Proving the ground-state spin of the dianion of heptafulvene as a site energy varies

The neutral parent is C₈H₈, with the SMILES C=C1C=CC=CC=C1. Its eight carbons, numbered in that order, have one π orbital each, and the eight bonds are 1–2–…–8 and 2–8. The Hamiltonian is H = −t Σ hᵢⱼ + U Σ nᵢ↑nᵢ↓, where hᵢⱼ = Σσ (c†ᵢσ cⱼσ + h.c.) hops along a bond. Here t = 1 and U = 4, so energies are in units of t.

Let H(λ) be this Hamiltonian with the energy of atoms 4 and 7 lowered by λ. E(S) is the finite model's lowest energy with 10 electrons and total spin S. Which spin is lowest at each point of 0 ≤ λ ≤ 1.5?

Lower bounds are rounded down, intervals where the spin is proved are rounded inwards, and those that contain a crossing outwards. Percentages come from the printed intervals.

Values on a grid prove nothing in between, but each E is a minimum of functions linear in λ, and so is concave. It therefore lies above the chord through any two lower bounds, between their points, and below the straight line ⟨H(λ)⟩ of any one trial state, whose slope is that state's occupation of the shifted sites, with a minus sign. The lower bounds below come from verified Cholesky factorizations (the numbers of multiplets are 1176 for S = 0 and 1512 for S = 1; 6.3 s in all), and the lines from the lowest state at each point, rounded upwards.

λ | E(0) ≥ | line above E(0) | E(1) ≥ | line above E(1) | other spins ≥
0 | 1.8473 | 1.8474 − 2.4235λ | 1.9128 | 1.9129 − 2.5357λ | 2.8524
0.5 | 0.5867 | 1.8986 − 2.6234λ | 0.5877 | 1.973 − 2.7704λ | 1.4872
0.51 | 0.5605 | 1.9007 − 2.6277λ | 0.5600 | 1.9756 − 2.7755λ | 1.4587
0.8 | −0.2201 | 1.9855 − 2.7568λ | −0.2663 | 2.0725 − 2.9234λ | 0.6125
1.5 | −2.2674 | 2.3775 − 3.0965λ | −2.4336 | 2.4524 − 3.2572λ | −1.5850

The lines above E(1) from λ = 0.8 and 1.5 meet at λ ≈ 1.138107, at a height of −1.2546. The nearest rival chord, under E(0), is at −1.2090 there and clears both ends too, so S = 1 on that whole interval. The points were chosen one at a time, each near the middle of a long stretch that was still open. Using every interval's chords and the lines from its two ends, they decide this much:

point added | proved | share of the range left open
0 and 1.5 | S = 0 on (0, 0.13); S = 1 on (1.18, 1.5) | 70%
0.5 | S = 0 on (0, 0.5); S = 1 on (1.09, 1.5) | 39%
0.8 | S = 0 on (0, 0.503); S = 1 on (0.514, 1.5) | 0.73%
0.51 | S = 0 on (0, 0.5059); S = 1 on (0.5074, 1.5) | 0.10%

The singlet and the triplet cross somewhere in 0.5059 ≤ λ ≤ 0.5074. At λ = 0.51 their lines' slopes are −2.6277 and −2.7755, so raising λ favours the triplet.